A moment hierarchy for spins 1/2 on a ring of 17 with second-neighbour bonds

All 17 sites have spin s = 1/2. H = Σ J Sᵢ·Sⱼ over 34 bonds:
J = 1 on the path 1–2–…–17, 1–3, 1–16, 1–17, 2–4, 2–17, 3–5, 4–6, 5–7, 6–8, 7–9, 8–10, 9–11, 10–12, 11–13, 12–14, 13–15, 14–16, 15–17
It has 131,072 states and 34 site symmetries. Enclose its ground-state energy E₀.

Bounds are rounded outwards (lower ones down, upper ones up), and μ is rounded up. Gaps and percentages come from the printed bounds.

Luttinger–Tisza. The matrix J has det(x − J) = (x − 4)(x⁸ + 2x⁷ − 11x⁶ − 31x⁵ + 2x⁴ + 65x³ + 57x² + 15x + 1)². Its lowest eigenvalue is about −2.2478 (2-fold), so J + μ ⪰ 0 for μ = 2.248. Then H + ½Σ μSᵢ² is a sum of squares, and E₀ ≥ −½Σ μ s(s+1) = −½(17×2.248×0.75) ≥ −14.3310. With s² instead, unentangled states have ⟨H⟩ ≥ −4.7770.

Or split H into solvable pieces and their symmetry images, and add up the minima. S(A) sums the spins on the sites A:
  0.25 S₁·S(3,16) ≥ −0.25×(1/2)×(1 + 1) = −0.25 [17 images]
  0.25 S(1,2,3)² ≥ 0.25×(1/2)×(3/2) = 0.1875 [17 images]
Pairs in several pieces get their full J: 2×0.5 = 1 on 1–2; 0.5 + 2×0.25 = 1 on 1–3 (and pairs equivalent by symmetry). Subtract the squares' s(s+1) terms, 12.75×0.75 = 9.5625. So E₀ ≥ −17×0.25 + 17×0.1875 − 9.5625 = −10.625. Luttinger–Tisza's optimum would make 0.25 S(1,2,3)² ≈ 0.04, below its minimum.

Singlets on 1–2, 4–6, 5–7, 8–10, 9–11, 12–14, 13–15, 16–17 give E₀ ≤ −8×0.75 = −6.

Matrix-product states of spin 1/2 keeping 10, 30, 100 and 126 multiplets (2 s) certify E₀ ≤ −8.0007, −8.1066, −8.1108 and −8.1108. From below, minimize ⟨H⟩ over moments that obey ⟨O†O⟩ ≥ 0 for O in a growing span of operators, and two commutator conditions that any ground state meets. Quadratics are Sᵢ·Sⱼ, Sᵢ×Sⱼ and the symmetric traceless tensors SᵢᵃSⱼᵇ. Gaps are relative to the best trial energy, −8.1108:
  the identity and the 17 spins, which is Luttinger–Tisza with the best μ (8 moments, <0.1 s): E₀ ≥ −14.3295, gap 77%
  + quadratics on the 34 bonds (68 moments, 0.1 s): E₀ ≥ −9.0589, gap 12%
  + quadratics on 68 pairs within distance 2 (179 moments, 0.2 s): E₀ ≥ −8.8263, gap 8.8%
  + quadratics on all 136 pairs (260 moments, 0.3 s): E₀ ≥ −8.6058, gap 6.1%
  + ⟨[H, Sᵢ·Sⱼ×Sₖ]⟩ = 0 (260 moments, 0.2 s): E₀ ≥ −8.5819, gap 5.8%
  + ⟨[O†, [H, O]]⟩ ≥ 0 (260 moments, 1 s): E₀ ≥ −8.5610, gap 5.6%
  + Sᵢ(Sⱼ·Sₖ) and Sᵢ·Sⱼ×Sₖ on connected sites (930 moments, 3 s): E₀ ≥ −8.3826, gap 3.4%
So −0.49310 ≤ E₀/17 ≤ −0.47710. Entanglement gains at least −4.777 + 8.1108 = 3.3338, and the enclosure's width, 0.2718, is 8.2% of that.

The quadratics gain 5.7237 in reaching −8.6058. That bound falls to −8.7269 (2% of the gain lost) without Sᵢ·Sⱼ, falls to −8.8302 (4% of the gain lost) without Sᵢ×Sⱼ and falls to −8.6544 (under 1% of the gain lost) without the tensors.

Uncertified mean ⟨Sᵢ·Sⱼ⟩ in the last relaxation (trial state in brackets), for 119 of the 136 pairs:
  distance 1: −0.135 (−0.133) on 17 pairs like 1–2, −0.358 (−0.344) on 17 pairs like 1–3
  distance 2: 0.120 (0.130) on 17 pairs like 1–4, 0.092 (0.080) on 17 pairs like 1–5
  distance 3: −0.107 (−0.115) on 17 pairs like 1–6, −0.026 (−0.006) on 17 pairs like 1–7
  distance 4: 0.078 (0.087) on 17 pairs like 1–8
The pieces' gap of 31% arises as the trial state's unrounded correlations give 0.25 S₁·S(3,16) ≈ −0.17 against −0.25 and 0.25 S(1,2,3)² ≈ 0.26 against 0.1875.

With ⟨H⟩ at most the trial energy, quadratics and commutators certify that in any ground state ⟨Sᵢ·Sⱼ⟩, averaged over the 17 pairs like 1–2, is in [−0.235, −0.048], out of [−0.75, 0.25]. Likewise S(S+1) ≤ 2.9, so the total spin is 1/2.